The saturation field of the spin-3/2 Heisenberg chain with biquadratic exchange

Each site n ∈ ℤ has a spin Sₙ of length 3/2 (ħ = 1), and

H = H₀ − h Sᶻ_total, with H₀ = Σₙ [Sₙ·Sₙ₊₁ − 0.2 (Sₙ·Sₙ₊₁)²].

Bracket h_sat, the least h at which the polarized state is a ground state.

Bounds and percentage ranges are rounded outwards (lower ends down, upper ends up), sometimes with a tiny safety margin. Excesses come from the printed numbers.

The polarized state has ⟨H₀⟩ = 9/4 − 0.2 × 81/16 = 1.2375 per site. A magnon (one spin lowered by a step) of momentum k costs h + T(k), with T(k) = −2.1 + 2.1 cos k.

With u = cos k, h + T = h + 2.1u − 2.1. This is h at k = 0 and h − 4.2 at k = π. Over all k, the largest root in h occurs at k = π. Below it a magnon lowers the energy, so h_sat ≥ h₁ = 4.2, where h + T = 2.1(u + 1).

N magnons that change H₀ by E prove h_sat ≥ −E/N. A site named twice is lowered twice. On Bloch sums of the magnon pairs S₁S₁, S₁S₂, S₁S₃ and S₁S₄ with momentum 0, H₀ changes by [[−6.6, 2.2√3, 0, 0], [2.2√3, −4.3, 2.1, 0], [0, 2.1, −4.2, 2.1], [0, 0, 2.1, −4.2]], with lowest level at most −9.7825, so h_sat ≥ 4.8912, above h₁. Each row below limits the span from the first magnon to the last, in sites, which cramps the larger N.

N | greatest span | states | momentum | mean span | h_sat ≥ | above h₁?
2 | 48 | 49 | 0 | 0.6 | 4.8972 | yes
3 | 24 | 325 | π | 1.5 | 4.9306 | yes
4 | 12 | 454 | 0 | 4.6 | 4.9006 | yes
5 | 8 | 478 | π | 4.8 | 4.9207 | yes
6 | 6 | 392 | 0 | 4.6 | 4.8227 | yes

The three magnons favour S₁S₁S₁ (22%), S₁S₁S₂ (16%) and S₁S₂S₂ (16%), with the rest spread over other configurations. A matrix-product state of bond dimension 16 has ⟨H₀⟩ ≤ −1.82775 and ⟨Sᶻ⟩ ≥ 0.88324 per site, which gives h_sat ≥ (1.2375 + 1.82775)/(1.5 − 0.88324) ≥ 4.9699.

From above, H is the sum of the translates of

K = S₁·S₂ − (1/5) (S₁·S₂)² − h[(1/2) (Sᶻ₁ + Sᶻ₂)],

whose polarized state lies below all its states with 1, 2, 3 and 4 magnons beyond h ≈ 4.200, 5.50000, 5.200 and 2.750 respectively (no larger number needs more than the highest of these), so h_sat ≤ 5.50001. Longer runs of sites, and added terms that cancel between translates, give these upper bounds:

cluster | equal shares | best terms added | excess over 4.9699 | time
S₁S₂ | 5.50001 | 5.50001 | 11% | 0.04 s
S₁S₂S₃ | 6.221 | 5.204 | 4.7% | 0.07 s
S₁…S₄ | 6.025 | 5.119 | 3.0% | 0.2 s

So 4.9699 ≤ h_sat ≤ 5.119, which exceeds h₁ by 18.3 to 21.9%. The lower bound comes from the matrix-product state, and the upper from the row S₁…S₄, by separate certificates that are not printed.

With coupling g on (Sₙ·Sₙ₊₁)², and 2, 3 and 4 magnons kept within spans of only 32, 16 and 10 sites, which can understate or hide their binding:

g | h₁ | reached at | from 2 to 4 magnons | best upper bound on S₁…S₄
−0.1 | 5.1 | k = π | 5.1216 (N = 2) | 5.1847
−0.3 | 3.3 | k = π | 5.1501 (N = 3) | 5.3244
−0.4 | 2.4 | k = π | 5.4653 (N = 3) | 5.6001
−0.6 | 0.6 | k = π | 6.1723 (N = 3) | 6.2567